The Hartree–Fock weight in the isoalloxazine radical anion, from energy moments

The isoalloxazine radical anion, C₁₀H₆N₄O₂⁻, has the SMILES O=c1nc2[nH]c3ccccc3nc-2c(=O)[nH]1 when neutral, whose order numbers its heavy atoms. It is held planar, with these (y, z) in Å: O1 (−1.49, 4.71), C2 (−0.88, 3.63), N3 (−1.49, 2.40), C4 (−0.70, 1.33), N5 (−1.35, 0.11), C6 (−0.68, −1.11), C7 (−1.35, −2.33), C8 (−0.63, −3.53), C9 (0.77, −3.50), C10 (1.44, −2.29), C11 (0.76, −1.05), N12 (1.45, 0.12), C13 (0.73, 1.28), C14 (1.42, 2.57), O15 (2.63, 2.76), N16 (0.53, 3.65). Hydrogens lie on the outer bisectors, with N–H = 1.01 Å and C–H = 1.09 Å. Ĥ is the Coulomb Hamiltonian of 19 π electrons (92 more are frozen) in 11 orbitals: π₁² π₂² π₃² π₄² π₅² π₆² π₇² π₈² π₉² π₁₀¹ of Hartree–Fock (ROHF) in 6-31G, and the lowest of the 6 virtual π combinations closest to the STO-3G space. Its rounded integrals define a finite-basis problem, not the continuum one. Energies are in mEh, with totals counted from E(ROHF) = −749.443 Eh. The spin-averaged Fock levels are π₁ −506, π₂ −461, π₃ −405 (23% on O15), π₄ −382, π₅ −325, π₆ −281 (22% on N3), π₇ −263 (41% on N16), π₈ −220 (29% on C7), π₉ −180 (26% on N3), π₁₀ 47 (56% on N12) and π₁₁ 310 (22% on C4). Percentages are uncertified weights of orbitals on atoms and, below, of vectors in excitations i → a of the ROHF determinant (only the largest are listed).

ψ is the lowest of 440 ²A″ states (in Cs), with energy E₀. Bound w = |⟨Φ|ψ⟩|², for the ROHF determinant Φ, from its Lanczos coefficients a_k (diagonal) and b_k, which encode its energy moments, and a sharp floor under the second level. Bounds are rounded outwards. Widths are taken from the printed bounds; other table entries, intermediate steps and diagnostics use unrounded values.

As exceptions, (V/D)², the share of the variance and the share of the slack come from the printed numbers.

The second ²A″ level (77% π₁₀ → π₁₁), rounded down, is β = 165. A verified Cholesky factorization of Ĥ − β plus a rank-one term proves that only ψ lies below it (this step needs the whole matrix, and is not timed below). So w is Φ's whole weight below 165. These are the heaviest excitations in ψ, each with the norm V and mean energy D of its part of ĤΦ, and the first-order weight (V/D)² (all uncertified):
excitation | coupling V | energy D | (V/D)² | weight in ψ
π₉² → π₁₁² | 31 | 661 | 0.0022 | 0.0015
π₆² → π₁₁² | 33 | 849 | 0.0015 | 0.0011
π₈ π₉ → π₁₀ π₁₁ | 18 | 582 | 0.00096 | 0.00092
π₆ π₈ → π₁₀ π₁₁ | 22 | 712 | 0.00095 | 0.00086
π₅ π₉ → π₁₀ π₁₁ | 16 | 635 | 0.00063 | 0.00082

Their V² make up 37% of the variance, b₁² = 91.14². With a₁ = 0, Cantelli's inequality gives w ≥ 165²/(165² + 91.14²) ≈ 0.766. Next, a₂ = 1012.19, so the Ritz values are 506.095 ∓ √(506.095² + 91.14²) = −8.14 and 1020.33. As E₀ is below the first, averaging (Ĥ − 1020.33)² in Φ gives w ≤ (91.14² + 1020.33²)/1028.47² ≈ 0.993 (Gauss). For the other side, the pivots of the Lanczos matrix minus β start from d₁ = −165, with d₂ = 1012.19 − 165 + 91.14²/165 = 897.5. Closing the chain with a* = β + b₂²/d₂ = 165 + 320.15²/897.5 = 279.2 makes β an eigenvalue, with the levels −12.3, 165 and 1138.7 (Gauss–Radau) and the lowest eigenvector (1, −0.1354, 0.1487). No spectrum with these moments has less weight below β (Chebyshev–Markov–Stieltjes), so w ≥ 1/(1 + 0.1354² + 0.1487²) ≈ 0.961.

Repeating this for 9 steps (0.7 ms to find a_k and b_k), the lowest levels also enclose E₀ (Lehmann, Ritz). The last column uses the uncertified w = 0.98834:
k | a_k | b_k | d_k | a* | E₀ ≥ | E₀ ≤ | w ≥ | w ≤ | width/(1 − w)
1 | 0 | 91 | −165 | 115 | −50.4 | 0 | 0.766 | 1 | 20
2 | 1012 | 320 | 898 | 279 | −12.4 | −8.1 | 0.961 | 0.993 | 2.7
3 | 1059 | 354 | 780 | 325 | −9.51 | −8.97 | 0.9844 | 0.9896 | 0.45
4 | 1077 | 478 | 752 | 469 | −9.21 | −9.09 | 0.9876 | 0.9890 | 0.12
5 | 1028 | 591 | 559 | 789 | −9.166 | −9.125 | 0.98807 | 0.98866 | 0.051
6 | 1468 | 663 | 679 | 812 | −9.155 | −9.139 | 0.98824 | 0.98850 | 0.022
7 | 1369 | 557 | 557 | 723 | −9.1505 | −9.1454 | 0.98830 | 0.98841 | 0.0094
8 | 1285 | 539 | 563 | 681 | −9.1492 | −9.1475 | 0.988331 | 0.988370 | 0.0033
9 | 1154 | 555 | 473 | 817 | −9.1489 | −9.1482 | 0.988339 | 0.988354 | 0.0013

At k = 3, 76% of the slack is in the lower bound, whose spectrum puts 0.0064 at 165. The true second level has 0.00042, and the heaviest excited levels have 0.00042 at 165 (77% π₁₀ → π₁₁), 0.00063 at 597 (15% π₂ → π₁₁) and 0.00059 at 749 (15% π₆ π₉ → π₁₁²), uncertified. Lowering β to 78 or 26 would leave w ≥ 0.973 or 0.909. Knowing E₀ = −9.15 would give Eckart's w ≥ 165/174.15 ≈ 0.947, and Gordon's w ≤ 1/(1 + (9.15/91.14)²) ≈ 0.991, and then [0.9844, 0.9888] at k = 2, [0.98787, 0.98853] at k = 3 and [0.98824, 0.98841] at k = 4.